14 spins with all-to-all anisotropic exchange: bounds from sums of squares

14 spins ½ in a fully symmetric state have antiferromagnetic couplings along x and ferromagnetic ones along y, in a field (0, 0, 8). On the 15 states of S = 7, with [S_x, S_y] = iS_z,
H = 2 S_x² − 2 S_y² − 8 S_z.
Bound the lowest eigenvalue E.

Bounds are rounded outwards (lower ones down, upper ones up). Gaps and percentages come from the printed numbers, unless stated otherwise.

A coherent state along the unit vector n has ⟨S_x²⟩ = 45.5 n_x² + 3.5, so ⟨H⟩ = 91 n_x² − 91 n_y² − 56 n_z. At n = (0, √0.9039, 0.31), E ≤ −99.61. At the unrounded minimum the curvatures of ⟨H⟩/S are 23.54 and 52.00, so harmonic fluctuations would lower its −99.615 by (√52.00 − √23.54)²/4, to −101.007 (uncertified). With m the projection on the unrounded best n, the states m = 6 and 5 lie 37.8 and 70.1 above m = 7, and |⟨7|H|5⟩| ≈ 10.4. Mixing m ≥ 5 gives E ≤ −101.142, m ≥ 3 gives E ≤ −101.258 and m ≥ −1 gives E ≤ −101.276.

Berezin–Lieb. H is an integral over coherent-state projectors, which resolve the identity, of a function found by S_x → 8 n_x and S_x² → 8·8.5 n_x² − 4. So E is at least that function's minimum on the sphere. The function is 136 n_x² − 136 n_y² − 64 n_z. Adding 136 (n² − 1) and completing squares, E ≥ −136 − 32²/136 ≥ −143.53.

Real squares. Adding 2 times the Casimir S_x² + S_y² + S_z² = 56 gives H + 112 = 4 S_x² + 2 S_z² − 8 S_z. Completing each square, E ≥ −112 − 4²/2 ≥ −120.00. Equality would need the sharp values S_x = 0 and S_z = 2, against ΔS_x ΔS_y ≥ |⟨S_z⟩|/2 = 1.

Complex squares are positive too, and bring in the commutators:
A = 4.002 S_x + 0.08 iS_y, A†A = 16.016004 S_x² + 0.0064 S_y² − 0.32016 S_z,
B = 2.002 S_z − 3.96, B†B = 4.008004 S_z² − 15.85584 S_z + 15.6816.
With 2.002 times the Casimir,
H + 112.112 = 4.002 S_x² + 0.002 S_y² + 2.002 S_z² − 8 S_z = A†A/4.002 + B†B/2.002 + r S_y² − 3.96²/2.002,
where r = 0.002 − 0.08²/4.002 ≈ 0.00040 > 0. So E ≥ −112.112 − 3.96²/2.002 ≥ −119.95.

Diagonalization gives E ≤ −101.33020, which is about 1.72 below the best coherent state's −99.615. Gaps are shares of that 1.72. The ground state's unrounded moments give ⟨A†A/4.002⟩ ≈ 8.5, ⟨B†B/2.002⟩ ≈ 10 and ⟨r S_y²⟩ ≈ 0.018. The harmonic estimate is too high by 19%. The best sums of squares of polynomials of degree d in the spin give these bounds, beside the (uncertified) moments of their dual solutions. Each row has its own certificate, which isn't printed, so d = 1 can beat the rounded squares above.
d | operators | E ≥ | gap | ⟨S_x²⟩ | ⟨S_y²⟩ | ⟨S_z²⟩ | ⟨S_z⟩ | time
1 | 4 | −119.92390 | 1081% | 0.02 | 52.06 | 3.92 | 1.98 | 20 ms
2 | 9 | −101.74542 | 24% | 1.93 | 43.49 | 10.58 | 2.33 | 50 ms
3 | 16 | −101.35827 | 1.6% | 2.14 | 43.67 | 10.19 | 2.29 | 0.2 s
4 | 25 | −101.33064 | 0.026% | 2.16 | 43.69 | 10.15 | 2.28 | 0.4 s
exact | – | −101.33021 | – | 2.16 | 43.69 | 10.15 | 2.28 | –

For other spins, with the linear terms multiplied by S/7, the energy, that scale and each method's gap are below. The row S = 7 uses the figures above, and the others unrounded ones.
S | E ≤ | scale | Berezin–Lieb | real squares | d = 1 | d = 2
7/2 | −24.83 | 1.50 | 1465% | 578% | 574% | 8.7%
7 | −101.33 | 1.72 | 2453% | 1085% | 1081% | 24%
14 | −414.27 | 3.09 | 2644% | 1221% | 1218% | 13%
28 | −1676.31 | 5.99 | 2680% | 1264% | 1262% | 6.2%